Four electrons in a harmonic trap with a barrier, in one dimension

Four electrons (ħ = m = 1) move in the continuum on the whole line, in the potential v(x) = 0.5x² + 5 exp(−(x − 1)²/0.25). They have the softened Coulomb repulsion w(r) = 0.5/√(r² + 0.25). E is the lowest singlet, and E′ the lowest triplet.

Bounds, including those on orbital energies and Onsager's cost, are rounded outwards (lower ones down, upper ones up). Gaps and the percentage recovered come from the printed numbers.

Cutting the line at ±6 with Neumann conditions can only lower E, and v ≥ 18.000 outside. With one, two, three or four electrons out there, their repulsion dropped and the rest bounded as below, the energy is at least 5.656 + 18.000 = 23.656, 2.382 + 2 × 18.000 = 38.382, 0.861 + 3 × 18.000 = 54.861 or 4 × 18.000 = 72.000. So a lower bound for |x| < 6 holds on the whole line, up to 23.656.

Inside the cuts, orbitals 1 to 5 have energies of at least 0.861, 2.376, 3.362, 3.963, 5.329. Dropping w gives E ≥ 2 × 0.861 + 2 × 2.376 = 6.474.

Onsager: w is positive definite, so the four electrons with countercharges 0.7, 0.9, 1 and 0.7 at −1.75, −1, −0.25 and 0.5 have energy ≥ 0, self-terms included. In place of their repulsion, v gains 0.7w(|x + 1.75|) + 0.9w(|x + 1|) + w(|x + 0.25|) + 0.7w(|x − 0.5|), at a cost of ½(4 + 0.7² + 0.9² + 1² + 0.7²)w(0) + 2.23w(0.75) + 1.33w(1.5) + 0.49w(2.25) ≤ 5.159. The new levels inside the cuts give E ≥ 2 × 2.850 + 2 × 3.998 − 5.159 = 8.537, recovering 70% of w's effect (about 2.94).

A preliminary trial state gives E ≤ 9.42. Bazley's inequality w ≥ P[P(w + c)⁻¹P]⁻¹P − c holds for any projection P and shift c > 0. If P keeps the orbital products with energy under the cutoff 9.42 + 6c, all others stay at or above 9.42, and a finite matrix gives the bound. Projected singly, the pairs in the orbitals (1,1,2,2), even or odd under exchange, would trade means for harmonic means:
pair | number | ⟨w⟩ | 1/⟨1/(w + 0.15)⟩ − 0.15
(1,1) even | 1 | 0.675 | 0.602
(1,2) odd | 3 | 0.526 − 0.126 ≈ 0.400 | 0.363
(1,2) even | 1 | 0.526 + 0.126 ≈ 0.652 | 0.568
(2,2) even | 1 | 0.534 | 0.423
First order is about 6.474 + 0.675 + 3 × 0.400 + 0.652 + 0.534 ≈ 9.535. The cutoff 10.32 keeps eleven singlets and gives 9.308. The best trial state's main configurations in the first eight orbitals have these uncertified weights.
orbitals | energy | in that matrix's lowest state | in the best trial state
(1,1,2,2) | 2 × 0.861 + 2 × 2.376 = 6.474 | 0.8289 | 0.8255
(1,1,2,3) | 2 × 0.861 + 2.376 + 3.362 = 7.460 | 0.1382 | 0.1320
(1,1,2,4) | 2 × 0.861 + 2.376 + 3.963 = 8.061 | 0.0212 | 0.0257
(1,2,2,4) | 0.861 + 2 × 2.376 + 3.963 = 9.576 | 0.0035 | 0.0047
(1,1,2,5) | 2 × 0.861 + 2.376 + 5.329 = 9.427 | 0.0018 | 0.0030
(1,1,3,4) | 2 × 0.861 + 3.362 + 3.963 = 9.047 | 0.0024 | 0.0029
(1,2,2,3) | 0.861 + 2 × 2.376 + 3.362 = 8.975 | 0.0024 | 0.0029
all others | – | 0.0016 | 0.0033

Rayleigh–Ritz with walls at ±6 gives upper bounds, and gaps are relative to w's effect, 2.94.
c | cutoff | Neumann states | lower | upper | gap | time
0.15 | 10.32 | 11 | 9.30 | 9.43 | 4.4% | 30 ms
0.5 | 12.42 | 30 | 9.374 | 9.418 | 1.5% | 40 ms
1 | 15.42 | 91 | 9.401 | 9.416 | 0.51% | 60 ms
2 | 21.42 | 459 | 9.4113 | 9.4140 | 0.092% | 0.17 s
3 | 27.42 | 1422 | 9.41289 | 9.41371 | 0.028% | 1.2 s
So 9.41289 ≤ E ≤ 9.41371. The trial state has ⟨Σw⟩ ≈ 2.71 and largest natural occupations 1.999, 1.980, 0.018, 0.003.

The same method encloses the other states.
state | bound without w (inside the cuts) | main orbitals and weight | lower | upper | minus E
lowest triplet | 7.460 | (1,1,2,3), 96% | 9.6380 | 9.6399 | [0.22429, 0.22701]
lowest quintet | 10.562 | (1,2,3,4), 99% | 12.26657 | 12.26698 | [2.85286, 2.85409]
The ratio of the quintet's excitation energy to the triplet's lies in [12.56, 12.73].

Other repulsions give:
w | E | E′ − E
0.05/√(r² + 0.25) | [6.78142, 6.78151] | [0.90441, 0.90455]
0.125/√(r² + 0.25) | [7.23532, 7.23571] | [0.78293, 0.78355]
0.25/√(r² + 0.25) | [7.9810, 7.9823] | [0.58382, 0.58580]
0.75/√(r² + 0.25) | [10.6226, 10.6255] | [0.0545, 0.0629]